Testing eight moments of two boson modes

The a are boson annihilation operators. Does any state have these means?
  (a) ⟨a₁⟩ = 0.5, ⟨a₂²⟩ = 0.2, ⟨a₁†a₁⟩ = 0.8, ⟨a₂†a₂⟩ = 0.9, ⟨a₂†a₂³⟩ = −0.1, ⟨a₂†²a₁⟩ = −0.2, ⟨a₂†a₁a₂⟩ = 0.3, ⟨a₂†²a₂²⟩ = 0.4
  (b) ⟨a₁⟩ = −0.2, ⟨a₂²⟩ = −0.14, ⟨a₁†a₁⟩ = 0.68, ⟨a₂†a₂⟩ = 1.04, ⟨a₂†a₂³⟩ = 0, ⟨a₂†²a₁⟩ = 0.52, ⟨a₂†a₁a₂⟩ = −0.32, ⟨a₂†²a₂²⟩ = 0.44
  (c) ⟨a₁⟩ = 0.5, ⟨a₂²⟩ = 0.1, ⟨a₁†a₁⟩ = 0.7, ⟨a₂†a₂⟩ = 0.8, ⟨a₂†a₂³⟩ = −0.2, ⟨a₂†²a₁⟩ = −0.1, ⟨a₂†a₁a₂⟩ = 0.4, ⟨a₂†²a₂²⟩ = 0.2
  (d) ⟨a₁⟩ = −0.05, ⟨a₂²⟩ = 0.3, ⟨a₁†a₁⟩ = 1.05, ⟨a₂†a₂⟩ = 0.6, ⟨a₂†a₂³⟩ = −0.1, ⟨a₂†²a₁⟩ = 0.1, ⟨a₂†a₁a₂⟩ = −0.2, ⟨a₂†²a₂²⟩ = 0.2

(a) For A = x₁ + x₂·a₁ + x₃·a₂†a₂ + x₄·a₂² with real x, every state has ⟨A†A⟩ = xᵀMx ≥ 0. Here Mᵢⱼ is the real part of ⟨Oᵢ†Oⱼ⟩, for the operators O in A. The given means are real, so the adjoint of each operator has the same mean:
  M₁₁ = 1; M₁₂ = ⟨a₁⟩; M₁₃ = ⟨a₂†a₂⟩; M₁₄ = ⟨a₂²⟩
  M₂₂ = ⟨a₁†a₁⟩; M₂₃ = ⟨a₂†a₁a₂⟩; M₂₄ = ⟨a₂†²a₁⟩
  M₃₃ = ⟨a₂†a₂⟩ + ⟨a₂†²a₂²⟩; M₃₄ = ⟨a₂†a₂³⟩
  M₄₄ = ⟨a₂†²a₂²⟩
With the given numbers, M = [[1, 0.5, 0.9, 0.2], [0.5, 0.8, 0.3, −0.2], [0.9, 0.3, 1.3, −0.1], [0.2, −0.2, −0.1, 0.4]]. No principal 2 × 2 minor is negative. Completing squares,
  10xᵀMx = (1/4)(2x₁ − 2x₂ − x₃ + 4x₄)² + (1/28)(12x₁ + 14x₂ + 5x₃)² + (1/756)(54x₁ + 103x₃)² − (235/108)x₃².

The squared forms are independent, so a negative coefficient makes xᵀMx negative for some x, and no state has these means. For example, A = 2 − a₁ − 2a₂² − a₂†a₂ demands 4 − 4⟨a₁⟩ + ⟨a₁†a₁⟩ − 8⟨a₂²⟩ − 3⟨a₂†a₂⟩ + 2⟨a₂†a₁a₂⟩ + 4⟨a₂†²a₁⟩ + 4⟨a₂†a₂³⟩ + 5⟨a₂†²a₂²⟩ ≥ 0, but 4 − 4·0.5 + 0.8 − 8·0.2 − 3·0.9 + 2·0.3 + 4·(−0.2) + 4·(−0.1) + 5·0.4 = −0.1.

(b) With the given numbers, M = [[1, −0.2, 1.04, −0.14], [−0.2, 0.68, −0.32, 0.52], [1.04, −0.32, 1.48, 0], [−0.14, 0.52, 0, 0.44]]. Completing squares,
  50xᵀMx = (1/22)(−7x₁ + 26x₂ + 22x₄)² + (1/396)(−19x₁ + 36x₂ − 176x₃)² + (7/8676)(241x₁ + 224x₃)² − (10774/241)x₃².

No state has these means: A = 1 − a₁ + 2a₂² − a₂†a₂ demands 1 − 2⟨a₁⟩ + ⟨a₁†a₁⟩ + 4⟨a₂²⟩ − ⟨a₂†a₂⟩ + 2⟨a₂†a₁a₂⟩ − 4⟨a₂†²a₁⟩ − 4⟨a₂†a₂³⟩ + 5⟨a₂†²a₂²⟩ ≥ 0, but 1 − 2·(−0.2) + 0.68 + 4·(−0.14) − 1.04 + 2·(−0.32) − 4·0.52 + 5·0.44 = −0.04.

(c) With the given numbers, M = [[1, 0.5, 0.8, 0.1], [0.5, 0.7, 0.4, −0.1], [0.8, 0.4, 1, −0.2], [0.1, −0.1, −0.2, 0.2]]. Completing squares,
  10xᵀMx = (1/2)(x₁ − x₂ − 2x₃ + 2x₄)² + (1/8)(9x₁ + 3x₂ + 8x₃)² + (1/344)(17x₁ + 43x₂)² − (63/43)x₁².

No state has these means: A = 2 − a₁ − 2a₂² − 2a₂†a₂ demands 4 − 4⟨a₁⟩ + ⟨a₁†a₁⟩ − 8⟨a₂²⟩ − 4⟨a₂†a₂⟩ + 4⟨a₂†a₁a₂⟩ + 4⟨a₂†²a₁⟩ + 8⟨a₂†a₂³⟩ + 8⟨a₂†²a₂²⟩ ≥ 0, but 4 − 4·0.5 + 0.7 − 8·0.1 − 4·0.8 + 4·0.4 + 4·(−0.1) + 8·(−0.2) + 8·0.2 = −0.1.

(d) With the given numbers, M = [[1, −0.05, 0.6, 0.3], [−0.05, 1.05, −0.2, 0.1], [0.6, −0.2, 0.8, −0.1], [0.3, 0.1, −0.1, 0.2]]. Completing squares,
  20xᵀMx = (3x₁ + x₂ − x₃ + 2x₄)² + (3/5)(5x₁ − x₂ + 5x₃)² + (1/485)(−5x₁ + 97x₂)² − (393/97)x₁².

No state has these means: A = 1 − 2a₂² − a₂†a₂ demands 1 − 4⟨a₂²⟩ − ⟨a₂†a₂⟩ + 4⟨a₂†a₂³⟩ + 5⟨a₂†²a₂²⟩ ≥ 0, but 1 − 4·0.3 − 0.6 + 4·(−0.1) + 5·0.2 = −0.2.